Pairing of 6 active spin-½ fermions in momentum shells of a periodic cube: quasi-spin bounds

Above one frozen level, the model keeps three levels at ε = 0, 1, 2 (in model units), with room for Ω = 6, 12, 8 time-reversed pairs. All 6 spin-½ fermions are paired (seniority 0). With p_j pairs in level j, and S₊ = Σ S_j₊ creating a pair in any state,
H = 2 p₂ + 4 p₃ − G S₊S₋, G = 0.04.
Bound the lowest energy E in this sector.

Bounds are rounded outwards (lower ones down, upper ones up), and the terms that go into them to the safe side. Gaps come from the printed numbers, unless stated otherwise.

The levels are quasi-spins 3, 6, 4, with S_j₊S_j₋ = p_j(Ω_j − p_j + 1). The Fermi sea p = (3, 0, 0) gives E ≤ 0 − 0.04·(3·4) = −0.48. The total quasi-spin is ≤ 13, so its Casimir gives S₊S₋ ≤ 3·24 = 72 and E ≥ 0 − 0.04·72 = −2.88. The state φ that attains 72 fills each level to 3/26, and has energy (3/26)·56 − 2.88 ≤ 3.5816.

Schur complement. The state φ draws 3 of 26 places without replacement, so its energy variance is (3·23/25)·[176/26 − (56/26)²] ≤ 5.87929. Orthogonal to φ the quasi-spin is ≤ 12, so S₊S₋ ≤ 2·23 and H ≥ 0 − 0.04·46 = −1.84. With φ's energy rounded down, the lower root of (3.58153 − E)(−1.84 − E) = 5.87929 gives E ≥ −2.7663.

Cooper pairs as bosons. Since p_j ≥ S_j₊S_j₋/Ω_j, Cauchy–Schwarz shows that each pair has at least the energy z, for any z < 0 with G Σ Ω_j/(2ε_j − z) ≤ 1. At z = −0.33314 that sum is 0.04·(6/0.33314 + 12/2.33314 + 8/4.33314) < 1, so E ≥ 3·(−0.33314) ≥ −0.9995.

Barta. No off-diagonal element of H is positive, so E is at least the least local energy Hψ/ψ of any ψ > 0. With the amplitude Π x_j^p_j on each placement of the 3 pairs, Hψ/ψ = Σ 2ε_j p_j − G[3 + (Σ p_j/x_j)(Σ (Ω_j − p_j) x_j)]. For x = 1, 0.143, 0.0769, the five lowest of the 10 fillings p and the highest are
(0, 0, 3): 12 − 0.04·(3 + 39.01171·8.1005) ≥ −0.7606
(3, 0, 0): 0 − 0.04·(3 + 3·5.3312) ≥ −0.7598
(0, 3, 0): 6 − 0.04·(3 + 20.97903·7.9022) ≥ −0.7513
(0, 1, 2): 10 − 0.04·(3 + 33.00081·8.0344) ≥ −0.7257
(0, 2, 1): 8 − 0.04·(3 + 26.98992·7.9683) ≥ −0.7226
(2, 0, 1): 4 − 0.04·(3 + 15.00391·6.2543) ≥ 0.1264
So E ≥ −0.7606.

Cauchy–Schwarz. With weights w = 0.6953, 0.22694, 0.07776 of sum 1, S₊S₋ ≤ Σ S_j₊S_j₋/w_j, so H ≥ Σ f_j(p_j) with convex f_j:
f₁ = −(0.04/0.6953) p(7 − p), increments −0.3452, −0.2301, −0.1151, 0, 0.1151, 0.2301
f₂ = 2 p − (0.04/0.22694) p(13 − p), increments −0.1151, 0.2374, 0.5899, 0.9425, …, 3.7626
f₃ = 4 p − (0.04/0.07776) p(9 − p), increments −0.1152, 0.9136, 1.9424, 2.9712, 4.0000, 5.0288, 6.0576, 7.0864
The 3 smallest increments end at −0.1152 (next: −0.1151) and give p = (2, 0, 1), so E ≥ −0.5753 + 0 − 0.11523 ≥ −0.69053.

The projected BCS state (S₁₊ + 0.11 S₂₊ + 0.056 S₃₊)³|0⟩/3! has a squared norm of about 22.6, the t³ coefficient of (1 + t)⁶ (1 + 0.0121 t)¹² (1 + 0.003136 t)⁸. It has ⟨p⟩ ≈ 2.88, 0.102, 0.0178 and, from unrounded values, Σ 2ε_j⟨p_j⟩ ≤ 0.275761 and ⟨S₊S₋⟩ ≥ 24.086136, so E ≤ 0.275761 − 0.04·24.086136 ≤ −0.68768. Barta's least and greatest local energies Hψ/ψ for a converged ψ > 0 (10 components, 10 ms) give −0.68814 ≤ E ≤ −0.68813, with ⟨p⟩ ≈ 2.88, 0.100, 0.0180. That upper bound is a gain of 0.20813 on the sea, of which this projected state misses 0.22%.

The column G = 0.04 gives the gap from each lower bound above to −0.68813, as a share of that gain. The other two use their own gains, and retuned, unrounded bounds.
method | G = 0.01 | G = 0.04 | G = 0.16 | time
Casimir | 5711% | 1053% | 110% | <1 ms
Schur | 11284% | 998% | 53% | <1 ms
bosons | 628% | 150% | 24% | 10 ms
Barta | 47% | 35% | 2.9% | 20 ms
Cauchy–Schwarz | 0.027% | 1.2% | 12% | 40 ms